Lower bounds from spin-reflection positivity for a 12-site piece of the triangular lattice in the attractive Hubbard model

The sites, with one orbital each, lie on a triangular grid:

   1
 2   3       4
   5   6   7   8
 9  10      11
  12

The 19 nearest-neighbour bonds are 1–2–3, 5–6–7–8, 9–10, 1–3, 2–5, 3–5, 3–6, 4–7, 4–8, 5–9, 5–10, 6–10, 7–11, 8–11, 9–12 and 10–12. The Hamiltonian is H = −t Σ hᵢⱼ + U Σ nᵢ↑nᵢ↓, where hᵢⱼ = Σσ (c†ᵢσ cⱼσ + h.c.) hops along a bond. Here t = 1 and U = −8, so energies are in units of t.

E(N) is the lowest energy of this finite lattice model with N electrons. We certify E(6) and its even neighbours.

Bounds are rounded outwards (lower ones down, upper ones up), unless marked ≈. Differences and percentages come from the printed numbers, and errors marked < are rounded up.

Every multiplet of 6 electrons has a state with three of each spin. Its amplitudes form a 220×220 matrix W, indexed by the up and down occupations a and b. H acts as L(W) = TW + WT + D∘W, where T is the one-body operator for three spinless fermions, ∘ multiplies entries and D(a, b) = −8a·b. So D is minus a Gram matrix.

Replacing a Hermitian W by |W| can't raise that term and changes no other, so some lowest state has W₀ ⪰ 0 (Lieb). If W ≻ 0 and L(W) ⪰ eW, then E(6) tr(W₀W) = tr(W₀L(W)) ≥ e tr(W₀W). This matrix form of Barta's bound needs only 220×220 factorizations for 48,400 amplitudes. The one-electron levels are −3.589, −2.611, −2, −0.645, 0, 0.207, 1 (three times), 1.480, 2 and 2.157. W = 1 has L(W) = 2T − 24, so the lowest three give e ≈ 2×(−8.200) − 24 = −40.400. The best determinant found gives −27.49592 and a converged Lanczos vector −29.24754. Errors below are measured from the latter, as shares of the correlation energy between the two, 1.75162.

The matrix exp(−βT) is a number-projected BCS state, and multiplying its entries by exp(−gD), a Gutzwiller factor, keeps it positive. With tr W² = 1 and δ = 10⁻⁷ added to the diagonal, the largest e and the Rayleigh quotient bracket E(6) (a dash is below −100):

β | g = 0 | g = 0.05 | g = 0.1 | g = 0.2 | g = 0.3
0.1 | [−35.0, −26.6] | [−36.5, −25.8] | [−37.7, −25.3] | [−39.1, −24.6] | [−40, −24.2]
0.2 | [−31.4, −28.0] | [−33.5, −27.3] | [−35.2, −26.4] | [−37.8, −25.2] | [−39.2, −24.5]
0.3 | [−39.1, −28.31] | [−31.2, −28.1] | [−33.3, −27.4] | [−36.5, −25.8] | [−38.5, −24.8]
0.5 | [−90, −27.1] | [−35.8, −28.55] | [−30.6, −28.50] | [−34.6, −26.8] | [−37.4, −25.4]
1 | [–, −24.0] | [−56, −27.2] | [−34.9, −28.80] | [−32.6, −28.1] | [−35.8, −26.2]
2 | [–, −22.8] | [−69, −26.1] | [−45, −28.30] | [−36.8, −28.40] | [−37.3, −26.5]

The best lower bound here, at β = 0.5 and g = 0.1, errs by 77%, and the best upper bound, at β = 1 and g = 0.1, by 26%. Lanczos vectors grown from W = 1 needn't be positive, so δ is tuned for their lower bounds.

steps | least eigenvalue of W | δ | E(6) ≥ | error | E(6) ≤ | error
4 | 3×10⁻⁴ | 0.03 | −31.25 | 114% | −28.442 | 46%
8 | −0.02 | 0.1 | −32.93 | 210% | −29.109 | 7.9%
12 | −0.008 | 0.1 | −34.93 | 324% | −29.237 | 0.60%
16 | −7×10⁻⁴ | 0.01 | −34.46 | 298% | −29.24698 | 0.032%
24 | 3×10⁻⁵ | 3×10⁻⁴ | −29.99 | 42% | −29.24754 | <0.0006%
32 | 5×10⁻⁶ | 10⁻⁵ | −29.293 | 2.6% | −29.24754 | <0.0006%

After 91 Lanczos steps, W's eigenvalues begin 0.621, 0.274, 0.271, 0.262 and 0.216. With δ = 10⁻⁹ it proves −29.24755 ≤ E(6) ≤ −29.24754, in 0.3 s. Other sectors go the same way.

N | size of W | free electrons | E(N) ≥ | E(N) ≤ | E(N) − E(N − 2)
2 | 12 | −7.178 | −10.3980 | −10.3979 | –
4 | 66 | −12.400 | −20.0358 | −20.0357 | [−9.6379, −9.6377]
6 | 220 | −16.400 | −29.2476 | −29.2475 | [−9.2119, −9.2117]
8 | 495 | −17.690 | −37.6029 | −37.6028 | [−8.3554, −8.3552]
10 | 792 | −17.690 | −45.6334 | −45.6332 | [−8.0306, −8.0303]

So at N = 6 the next pair costs 0.8563 to 0.8567 more than the last, against 2.710 for free electrons.